Moment hierarchy for the spin-1/2 Heisenberg model on the bilayer prismatic pentagonal lattice, J = (1, 0.6, −0.8, 0.5, 1)

Spins 1/2 sit on the infinite bilayer prismatic pentagonal lattice. Its 2D cell has six sites (A1, A2, B1 to B4), and B3(−1,0) is B3 shifted by (−1,0) cells. Each cell's 13 bonds form five symmetry classes:
class 1, J₁ = 1: B1–B3, B1–B3(−1,0), B2–B4, B2–B4(−1,0) (in a layer, making chains)
class 2, J₂ = 0.6: A1–B2, A1–B4(0,−1), A2–B1, A2–B3(0,−1) (in a layer, making three-site paths)
class 3, J₃ = −0.8: A1–A1(1,0), A2–A2(1,0) (in a layer, making chains)
class 4, J₄ = 0.5: B1–B2, B3–B4 (rungs, making dimers)
class 5, J₅ = 1: A1–A2 (rungs, making dimers)
H = Σ J Sᵢ·Sⱼ counts each bond once, with ħ = 1. Bound the ground-state energy per site, e.

Bounds and proved ranges are rounded outwards (lower ends down, upper ends up), and a tiny safety margin can shift even round values. Gaps and percentages come from the printed numbers.

Let c₁, c₂, c₃, c₄, c₅ be the means of ⟨S·S⟩ over each class. Then e = (2/3)c₁ + 0.4 c₂ − (4/15)c₃ + (1/6)c₄ + (1/6)c₅. Adding angular momenta shows −c₃ ≥ −1/4 on a bond, 2c₁ ≥ −1 on a two-arm star (B1, B3, B3(−1,0)), 2c₂ + c₅ ≥ −5/4 on a three-arm star (A1, A2, B2, B4(0,−1)), 2c₁ + c₂ ≥ −5/4 on a three-arm star (B1, A2, B3, B3(−1,0)) and 2c₁ + c₄ ≥ −5/4 on a three-arm star (B1, B2, B3, B3(−1,0)). Multiplying by 4/15, 0.1, 1/6, 1/15 and 1/6 and summing gives e ≥ −0.6667.

Any state bounds e from above. These repeat a unit along the given cell vectors, perhaps with commuting or disjoint gates on top, so that interval arithmetic can evaluate them on the infinite lattice.
optimized unit | repeated by | e ≤
twelve unentangled spins | (1,0) (1,−2) | −0.4166
twelve spins with 26 commuting gates exp(−iθSᶻSᶻ), one a bond, in local axes | (1,0) (1,−2) | −0.5207
two 12-site clusters | (2,0) (0,2) | −0.5057
two 12-site clusters joined by six 4-site gates | (2,0) (0,2) | −0.5317

The matrix ⟨P†Q⟩ over any list of operators is positive semidefinite in every state. A ground state averaged over symmetries keeps its energy, so entries can be equated under translations and 8 point operations, and many vanish or coincide by spin symmetries and time reversal. Optimizing over the remaining entries, or moments, is a semidefinite program, whose dual certificate is verified in interval arithmetic. Lists are centred on A1 and B1, with 1 included, and reach is the sum of an operator's sites' distances from the centre, in bonds. For example, with A1, B2, A1(1,0) as sites 0 to 2, the matrix's real part, summed over components, includes
P \ Q | S₀ | S₁ | S₂ | iS₀×S₁ | iS₀×S₂
S₀ | 3/4 | c₂ | c₃ | −c₂ | −c₃
S₁ | c₂ | 3/4 | ⟨S₁·S₂⟩ | c₂ | 0
S₂ | c₃ | ⟨S₁·S₂⟩ | 3/4 | 0 | c₃
iS₀×S₁ | −c₂ | c₂ | 0 | 3/8 − (1/2)c₂ | (1/2)⟨S₁·S₂⟩
iS₀×S₂ | −c₃ | 0 | c₃ | (1/2)⟨S₁·S₂⟩ | 3/8 − (1/2)c₃

rung | operators added (how many at each centre) | moments | e ≥ | relative gap to −0.5317 | uncertified c₁, c₂, c₃, c₄, c₅ | seconds
1 | Sᵢ to reach 1 (6+5) | 13 | −1.2501 | 135% | −0.750, −0.750, 0.750, −0.750, −0.750 | <0.1
2 | Sᵢ to reach 3 (44+34) | 94 | −1.2501 | 135% | −0.750, −0.750, 0.750, −0.750, −0.750 | <0.1
3 | Sᵢ·Sⱼ on bonds to reach 4 (27+20) | 182 | −0.7431 | 40% | −0.487, −0.461, 0.236, −0.468, −0.558 | 0.1
4 | Sᵢ×Sⱼ on bonds to reach 4 (27+20) | 344 | −0.5749 | 8.1% | −0.415, −0.297, 0.218, −0.265, −0.462 | 0.1
5 | rank-2 SᵢSⱼ on bonds to reach 4 (27+20) | 344 | −0.5749 | 8.1% | −0.415, −0.297, 0.218, −0.265, −0.462 | 0.2
6 | products of spins two steps apart to reach 3 (96+66) | 1036 | −0.5646 | 6.2% | −0.409, −0.287, 0.208, −0.262, −0.467 | 1
7 | three-spin products to reach 2 (40+24) | 1189 | −0.5631 | 5.9% | −0.406, −0.287, 0.205, −0.268, −0.471 | 2
8 | Sᵢ to reach 5 (118+103); Sᵢ×Sⱼ on bonds to reach 6 (71+53); three-spin products to reach 4 (128+88) | 4395 | −0.5545 | 4.3% | −0.399, −0.283, 0.202, −0.268, −0.463 | 30
Rank 2 is the symmetric traceless part of the tensor product, and pairs two steps apart get all three products. Three-spin products live on connected triples, as Sᵢ(Sⱼ·Sₖ) and Sᵢ·(Sⱼ×Sₖ). The levels of a two-arm star require c₂ + c₅ ≥ −1, but rungs 1, 2 and 3 have −1.500, −1.500 and −1.019. Rung 4 has −0.759.

Starting from rung 7's −0.5631, each group of operators is either dropped or extended by one shell, and the extensions' gains were used to choose rung 8:
operators | e ≥ if dropped | next reach (how many) | moments | e ≥ if extended
Sᵢ | −0.5798 | 4 (76+63) | 1774 | −0.5605
Sᵢ·Sⱼ on bonds | −0.5633 | 5 (61+46) | 1527 | −0.5629
Sᵢ×Sⱼ on bonds | −0.5741 | 5 (61+46) | 1856 | −0.5595
rank-2 SᵢSⱼ on bonds | −0.5631 | 5 (61+46) | 2194 | −0.5631
products of spins two steps apart | −0.5710 | not run | – | –
three-spin products | −0.5646 | 3 (112+76) | 1509 | −0.5606
Dropping Sᵢ costs most, 0.0167 or 53% of that rung's gap. Of the extensions that were run, that of Sᵢ×Sⱼ on bonds gains most, 0.0036 or 11% of that rung's gap. Adding Sᵢ·Sⱼ on bonds gained 0.507 at first, but only 0.0002 of that is lost by dropping them now.

Rung 8 raises the −0.6667 worked out above to −0.5545, with a separate certificate that isn't printed. So −0.5545 ≤ e ≤ −0.5317, which is 0.1151 to 0.1379 below the unentangled state's −0.4166. Quantum Monte Carlo on 864 sites at temperature 1/40 gives an uncertified −0.5394 ± 0.0001, 66% of the way from the lower bound to the upper. Minimizing and maximizing a mean under rung 7 and e ≤ −0.5317 bounds it too.
symmetry-averaged mean | rung 8, uncertified | best trial state | proved range
c₁ | −0.399 | −0.385 | −0.456 to −0.298
c₂ | −0.283 | −0.274 | −0.422 to −0.107
c₃ | 0.202 | 0.201 | not run
c₄ | −0.268 | −0.250 | not run
c₅ | −0.463 | −0.424 | −0.679 to −0.191
S·S on A1–B1 (2 steps) | 0.200 | not run | 0.059 to 0.247
S·S on A1–A2(1,0) (2 steps) | −0.236 | not run | −0.390 to −0.025
S·S on A1–B3 (3 steps) | −0.185 | not run | −0.309 to 0.002
S·S on A1–B1(1,0) (3 steps) | 0.177 | not run | not run
S·S on A1–B3(1,0) (4 steps) | −0.166 | not run | not run

At other values of the spin S, rung 7 and a state with commuting gates, its repeating unit and angles chosen afresh for each row, give these bounds, beside the rung's uncertified means, all divided by S²:
S | e/S² ≥ | e/S² ≤ | relative gap | c₁ | c₂ | c₃ | c₄ | c₅ | S·S on A1–B1
1 | −1.9350 | −1.8583 | 4.1% | −1.28 | −1.09 | 0.93 | −1.05 | −1.34 | 0.91
3/2 | −1.8395 | −1.7912 | 2.7% | −1.18 | −1.06 | 0.95 | −1.04 | −1.21 | 0.94
2 | −1.7940 | −1.7589 | 2.0% | −1.13 | −1.05 | 0.97 | −1.03 | −1.15 | 0.96
5/2 | −1.7674 | −1.7399 | 1.6% | −1.10 | −1.04 | 0.97 | −1.03 | −1.12 | 0.96
3 | −1.7500 | −1.7274 | 1.3% | −1.09 | −1.03 | 0.98 | −1.02 | −1.10 | 0.97